The second electron miniband of a CdZnSe/ZnSe superlattice with four layers in 14 nm

At zero in-plane momentum, an electron's envelope u(z) has H = −(d/dz) p (d/dz) + V, with p = (38.1/m) meV nm² for a relative mass m. These model layers repeat without end:

layer | material | d (nm) | V (meV) | m
1 | ZnSe | 2 | 250 | 0.16
2 | Cd0.3Zn0.7Se | 5 | 0 | 0.14
3 | ZnSe | 1 | 250 | 0.16
4 | Cd0.3Zn0.7Se | 6 | 0 | 0.14

Enclose miniband 2 for all Bloch vectors, in meV.

All bounds are rounded outwards (lower ones down, upper ones up). Widths, gaps and percentages come from the printed bounds.

A free (Neumann) cut lets u jump, so it can only lower the levels. A hard (Dirichlet) one forces u = 0, and can only raise them. Neither leaves any dependence on the Bloch vector. Cutting all four interfaces leaves boxes with levels V + p(jπ/d)², from j = 0 if free and j = 1 if hard. Here p ≈ 238.1, 272.14, 238.1, 272.14 and pπ²/d² ≈ 587.5, 107.4, 2350, 74.61. Rounded outwards, the free levels start 0, 0, 74 and the hard ones 75, 108, 299.

Cutting through the middles of layers 1 and 3 leaves two wells.

between layers | lowest free levels ≥ | lowest hard levels ≤
1 and 3 | 36.1, 153.8 | 65.9, 263.2
3 and 1 | 28.8, 121.5 | 49.3, 196.8

Sorted, these put miniband 2 in [36.1, 65.9] and miniband 3 above 121.5, which proves a gap between them.

Each level is certified by a count. A layer's solution with end values u and w gives ⟨H − E⟩ = a(u² + w²) − 2buw, where q = √(|E − V|/p), a = pq cot qd and b = pq/sin qd (hyperbolic if E < V). Adding these forms gives an exact Schur complement, a cyclic matrix in which neighbouring interfaces couple by −b (the last by +b if u is antiperiodic). So the levels below E number Σ ⌊qd/π⌋, over layers with E > V, plus that matrix's negative pivots (Wittrick–Williams).

By Floquet theory the bottom of miniband 2 is the second antiperiodic level. At E = 49.9, with p and q unrounded in the later columns:

layer | E − V | q | qd | a | b
1 | −200.1 | 0.9167 | 1.833 | 229.74 | 71.63
2 | 49.9 | 0.4282 | 2.141 | −74.73 | 138.44
3 | −200.1 | 0.9167 | 0.917 | 301.36 | 207.78
4 | 49.9 | 0.4282 | 2.569 | −180.87 | 215.16

From the interface before layer 1, the diagonal is 48.87, 155.01, 226.63, 120.49 and the corner entry 215.16. These rounded entries have pivots 48.9, 50.0, −157, 10.5, of the same signs as the exact ones, so the count is 0 + 1 = 1 and the bottom is above 49.9.

The top of miniband 2 is the second periodic level. At E = 58.3:

layer | E − V | q | qd | a | b
1 | −191.7 | 0.8972 | 1.794 | 225.80 | 73.04
2 | 58.3 | 0.4628 | 2.314 | −115.81 | 171.11
3 | −191.7 | 0.8972 | 0.897 | 298.84 | 208.94
4 | 58.3 | 0.4628 | 2.777 | −330.11 | 353.32

From the interface before layer 1, the diagonal is −104.31, 109.99, 183.03, −31.27 and the corner entry −353.32. These rounded entries have pivots −104, 161, 1.3, −1395, of the same signs as the exact ones, so the count is 0 + 2 = 2 and the top is below 58.3.

Bisecting on the same count gives the levels for each choice of cut:

cut at | bottom ≥ | top ≤ | excess over the last row's width | time
every interface | 0 | 108 | 1198% | –
every barrier | 36.1 | 65.9 | 258% | 0.3 s
middle of layer 1 only | 49.27 | 58.74 | 14% | 63 ms on average
middle of layer 2 only | 48.7 | 131.8 | 899% | –
middle of layer 3 only | 39.7 | 61.4 | 161% | –
middle of layer 4 only | 38.5 | 133.1 | 1037% | –
no cut | 49.92 | 58.24 | – | 53 ms

The free cut in layer 3 loses about 10 at the bottom. Adding γu² just after it and subtracting γu² just before it changes nothing in the uncut crystal, but makes the bound 48.16 at γ = −160, 49.92 at γ = −310 and 47.97 at γ = −630 meV nm. These γ are chosen from the uncut crystal's edge state, as about half, once and twice its p(du/dz)/u ≈ −314 there.

With no cut, the bottom is also at most 49.93 and the top at least 58.23, so the width lies in [8.30, 8.32]. Miniband 1 ends in [35.58, 35.59], so the gap below lies in [14.33, 14.35]. Miniband 3 starts in [133.36, 133.37], so the gap above lies in [75.12, 75.14].